The electric field gradient at N5 in the triaminocyclopropenyl cation from energy bounds alone

The triaminocyclopropenyl cation, C₃H₆N₃⁺, is the planar ring C(NH₂)–C(NH₂)–C(NH₂), numbered 1 to 3 in that order, with N4 on C1, N5 on C2 and N6 on C3. The ring atoms lie on a circle in the yz plane, with z pointing from its centre to C1 and numbers increasing from +z towards +y, and outside bonds are radial (120° angles within substituents). Its bonds, and their symmetric copies, are C1–C2 = 1.39, C1–N4 = 1.33 and N–H = 1.01 Å. Ĥ is the Coulomb Hamiltonian of 8 π electrons (36 more are frozen) in 6 orbitals: π₁² π₂² π₃² π₄² of Hartree–Fock (RHF) in cc-pVDZ, and the 2 virtual π combinations closest to the STO-3G space. Its rounded integrals define a finite-basis problem, not the continuum one. Energies are in mEh, with totals counted from E(RHF) = −280.214 Eh. The Fock levels are π₁ −786, π₂ −662, π₃ −662, π₄ −499, π₅ 117 and π₆ 117. Percentages are uncertified weights of vectors in excitations i → a of the RHF determinant (only the largest are listed).

ψ is the lowest of 57 ¹A₁ states (in C₂v), and A is the electric field gradient at N5, Σq(3x² − r²)/r⁵ over all other charges q, about that nucleus, averaged over its C₂v images (in a.u.). Operators are projected on these states. Enclose ⟨A⟩ in ψ from the concavity of the lowest energy of Ĥ + λA, using a sharp floor under the second level and these trial states, found anew at each λ in fixed orbitals: Ritz vectors in the Hartree–Fock determinant's Krylov spaces. Bounds are rounded outwards. Widths are taken from the printed bounds; other table entries, intermediate steps and diagnostics use unrounded values.

As exceptions, the worked example's bounds on ⟨A⟩, its δ, each λ* and ratios quoted in the text come from the printed numbers. The Ritz bound U is rounded up, and Temple's L down.

Shell by shell, RHF gives 2.3550 (nuclei and frozen electrons) − 2×0.1900 (π₁) − 2×0.8249 (π₂) − 2×0.2729 (π₃) − 2×0.4633 (π₄) ≈ −1.147. A's spectrum lies between A₋ = −2.07 and A₊ = 2.43. With ψ as a trial state, the lowest ¹A₁ level of Ĥ + λ(A + 1.15) obeys E₀(λ) ≤ E₀(0) + λ(⟨A⟩ + 1.15). So ⟨A⟩ is enclosed by a Ritz bound U ≥ E₀(0) and Temple's L = E − σ²/(β − E) ≤ E₀(±λ), where E and σ are a trial state's mean energy and spread. β is the second level (at λ = 0, 86% π₄ → π₆) rounded down, and is proved by an untimed Cholesky factorization after lifting the lowest state. λ is in mEh per a.u.

Krylov 4 (4 functions) has U = −26.637. At λ = 10, L = −26.4413 − 7.6790²/(338 + 26.4413) ≈ −26.604, so ⟨A⟩ ≥ −1.15 + (−26.604 + 26.637)/10 ≈ −1.147. At λ = −10, L = −27.1099 − 9.9832²/(335 + 27.1099) ≈ −27.386, so ⟨A⟩ ≤ −1.15 + (−26.637 + 27.386)/10 ≈ −1.075.
λ | E | σ | β | L | ⟨A⟩
−50 | −31.961 | 16.9 | 325 | −32.766 | ≤ −1.027
−20 | −27.869 | 11.7 | 333 | −28.252 | ≤ −1.069
−10 | −27.110 | 9.98 | 335 | −27.386 | ≤ −1.075
−5 | −26.838 | 9.20 | 336 | −27.072 | ≤ −1.063
−2 | −26.710 | 8.78 | 336 | −26.923 | ≤ −1.007
0 | −26.637 | 8.53 | 336 | −26.839 | –
2 | −26.576 | 8.30 | 337 | −26.767 | ≥ −1.215
5 | −26.505 | 8.01 | 337 | −26.683 | ≥ −1.160
10 | −26.441 | 7.68 | 338 | −26.604 | ≥ −1.147
20 | −26.512 | 7.66 | 339 | −26.673 | ≥ −1.152
50 | −28.276 | 11.9 | 340 | −28.664 | ≥ −1.191

Summed over excited states, the uncertified curvature −E₀″(0) is χ = 2×0.360²/363 (86% π₄ → π₆) + 2×0.275²/486 (41% π₂ → π₅) + 2×0.658²/519 (46% π₃ → π₆) + 2×0.232²/600 (81% π₁ → π₆) + … ≈ 0.00291. If the uncertainty δ = U − L(0) = 0.202 and χ stayed constant, ±λ would give a width of 2δ/λ + χλ, which is least, 0.069, at λ* = √(0.404/0.00291) ≈ 12. Of the actual 0.072, rounding aside, about 41% comes from curvature, 40% from the errors of L and the rest from the error of U. Upper bounds E cannot replace L: doing so at λ = ±1 would claim [−1.11812, −1.11536], and miss the true −1.11453.

For each trial space, trying round λ in a range set by λ*, the excitation gap and A's spread, and with the width in units of 0.0326, the distance from RHF's −1.1471 to the uncertified true −1.1145:
trial | dimension | ms each | δ | λ* | best λ tried | lower | upper | width
RHF | 1 | <0.1 | 87 | 240 | 200, −100 | A₋ | 0.1 | 67
Krylov 2 | 2 | 0.4 | 5.2 | 60 | ±50 | −1.31 | −0.91 | 12
Krylov 4 | 4 | 0.9 | 0.20 | 12 | ±10 | −1.147 | −1.075 | 2.2
Krylov 6 | 6 | 1 | 0.011 | 2.7 | ±2 | −1.123 | −1.106 | 0.52
Krylov 8 | 8 | 1 | 4.7×10⁻⁵ | 0.18 | ±0.2 | −1.1151 | −1.1140 | 0.034

From Krylov 4 to Krylov 8, δ shrinks 4300-fold and the width 65-fold. The RHF value, −1.14711, is first excluded by Krylov 4, and Krylov 8 proves that correlation in this space raises ⟨A⟩ by 0.0320 to 0.0332 a.u. ⟨A⟩ is negative, as Krylov 2 is the first to prove. Of the uncertified shift, 0.0326, changes of occupation (chiefly π₁ −0.016, π₂ −0.007, π₄ −0.022, π₅ +0.025 and π₆ +0.025) supply 0.0094. The other 0.0232 is off-diagonal, A_pq times the density matrix, with its largest terms from π₂–π₅ (2×0.535×0.0227 ≈ 0.024), π₁–π₄ (2×0.308×(−0.0149) ≈ −0.0092) and π₃–π₆ (2×0.179×0.0227 ≈ 0.0081).